The Ising ferromagnet in a field on a three-dimensional net with coordination 4, 5 and 7, from its Lee–Yang zeros

The infinite net has sites A to E in each cell (r₁,r₂,r₃). The bonds are A–B(−1,0,0), A–E, A–E(0,−1,0), A–E(0,0,−1), B–B(0,1,0), B–C, C–C(0,1,0), C–D, D–D(0,1,0), D–E, D–E(0,−1,0), E–E(0,1,0) and their translates, where a bare letter means cell 0. Relative to all spins up, each bond of unlike spins has weight u = e^(−2βJ) = 2/3, and each down spin z = e^(−2βh) = 1/2. Bound p = lim (ln Z)/N per site.

Bounds are rounded outwards (lower ones down, upper ones up), and the table's gaps come from the printed numbers.

By Lee and Yang all zeros lie at z = e^(iθ), so p is the mean of g(x) = ½ ln(1/4 + (1/2)x) over x = 2 − 2cos θ in [0, 4], and g's derivatives alternate in sign. The cluster expansion p = Σ bₖzᵏ gives cₖ = ⟨cos kθ⟩ = −k bₖ, and then ⟨x⟩ = 2 − 2c₁, ⟨x²⟩ = 6 − 8c₁ + 2c₂, and so on.

A cell has three sites of coordination 4, one site of coordination 5 and one site of coordination 7, twelve bonds, three triangles and five four-rings. Expanding the density of down spins on Weitz's tree of self-avoiding walks gives, per cell of five sites:
5b₁ = 3u⁴ + u⁵ + u⁷, so c₁ ≈ −0.1566
5b₂ = 4u⁶ + u⁷ − (9/2)u⁸ + 2u⁹ + (1/2)u¹⁰ − 3u¹¹ − u¹² − (3/2)u¹⁴, so c₂ ≈ −0.09891
5b₃ = 9u⁸ + 3u⁹ − 24u¹⁰ + u¹¹ + 22u¹² − 12u¹³ − 7u¹⁴ + (16/3)u¹⁵ − 10u¹⁶ − 2u¹⁷ + 11u¹⁸ + 2u¹⁹ + (10/3)u²¹, so c₃ ≈ −0.06746
5b₄ = u⁸ + 21u¹⁰ + 10u¹¹ − 100u¹² − 14u¹³ + (333/2)u¹⁴ − 17u¹⁵ − (469/4)u¹⁶ + 40u¹⁷ − 25u¹⁸ − 56u¹⁹ + (401/4)u²⁰ + 36u²¹ − (83/2)u²² + 43u²³ + (15/2)u²⁴ − 42u²⁵ − 5u²⁶ − (35/4)u²⁸, so c₄ ≈ −0.04941
5b₅ = 6u¹⁰ + 2u¹¹ + 35u¹² + 30u¹³ − 342u¹⁴ − 101u¹⁵ + 930u¹⁶ + 51u¹⁷ − 1128u¹⁸ + 177u¹⁹ + (2128/5)u²⁰ − 507u²¹ + 376u²² + 539u²³ − 476u²⁴ + (896/5)u²⁵ + 367u²⁶ − 638u²⁷ − 177u²⁸ + 257u²⁹ − 179u³⁰ − 28u³¹ + 163u³² + 14u³³ + (126/5)u³⁵, so c₅ ≈ −0.03436
The next cₖ are about −0.0268, −0.0235, −0.0227, −0.0215.

For k = 0, 1, …, the moments mₖ = ⟨xᵏ⟩ begin 1, 25294/10935, then about 7.05467, 23.6448, 82.9764, 299.169. The means of (4 − x)xᵏ begin 18446/10935, then about 2.19782, 4.57385, 11.6029, 32.7366. These means, and the rules and series below, use the unrounded cₖ.

A Gauss, Radau or Lobatto rule replaces the spectrum by a few weighted nodes with the same moments up to order K, fixing none, one or both ends of x's range as nodes. The others are the roots of a polynomial that is orthogonal under the weight which vanishes at those ends. The rule integrates a Hermite interpolant of g, whose remainder has one sign, so rules with a node at 0 give lower bounds and the others upper bounds.
K = 1: Lobatto gives 0.4217 g(0) + 0.5783 g(4) ≈ −0.292 + 0.234, so p ≥ −0.058.
   Gauss gives g(2.313), so p ≤ 0.171.
K = 2: Radau gives 0.24156 g(0) + 0.7584 g(3.050) ≈ −0.1674 + 0.2176, so p ≥ 0.050.
   Radau gives 0.6254 g(1.303) + 0.3746 g(4) ≈ −0.032 + 0.152, so p ≤ 0.120.
K = 3: Lobatto gives 0.1577 g(0) + 0.5504 g(2.081) + 0.2919 g(4) ≈ −0.109 + 0.070 + 0.118, so p ≥ 0.079.
   Gauss, from the roots of x² − 4.2993x + 2.8901, gives 0.4379 g(0.8340) + 0.56213 g(3.4653) ≈ −0.0887 + 0.1924, so p ≤ 0.104.
K = 4: Radau, from the roots of x² − 5.10212x + 5.33865, gives 0.110793 g(0) + 0.423933 g(1.46974) + 0.46527 g(3.6324) ≈ −0.076796 − 0.003232 + 0.168826, so p ≥ 0.0887.
   Radau, from the roots of x² − 3.300x + 1.588, gives 0.3274 g(0.5849) + 0.4425 g(2.715) + 0.2301 g(4) ≈ −0.1001 + 0.1050 + 0.0933, so p ≤ 0.0982.

Gaps are relative to the last row's midpoint, p ≈ 0.0945.
K | p ≥ | p ≤ | gap/p
5 | 0.0922 | 0.0961 | 4.1%
6 | 0.0936 | 0.0952 | 1.7%
7 | 0.09414 | 0.09482 | 0.72%
8 | 0.09437 | 0.09467 | 0.32%
9 | 0.09447 | 0.09461 | 0.15%
These rules and 9 exact moments took 7 s. Up to K = 1 the lower rules don't beat the trivial p ≥ 0. The cluster expansion begins with about 0.078281 + 0.012364 + 0.0028108 + 0.00077207 ≈ 0.09423. Over a range of z, K = 8 gives:
z | p ≥ | p ≤
1/10 | 0.016174 | 0.016175
1/4 | 0.042638 | 0.042640
1/2 | 0.09437 | 0.09467
3/4 | 0.1561 | 0.1646
9/10 | 0.185 | 0.223

The magnetization is M = ⟨(3/4)/(1/4 + (1/2)x)⟩. That function's derivatives have the opposite signs, so the K = 9 rules swap sides and give 0.7663 ≤ M ≤ 0.7688. Using only |cₖ| ≤ 1 beyond order 9 would leave a gap of 0.00036 in p, 2.6 times the one in the row K = 9.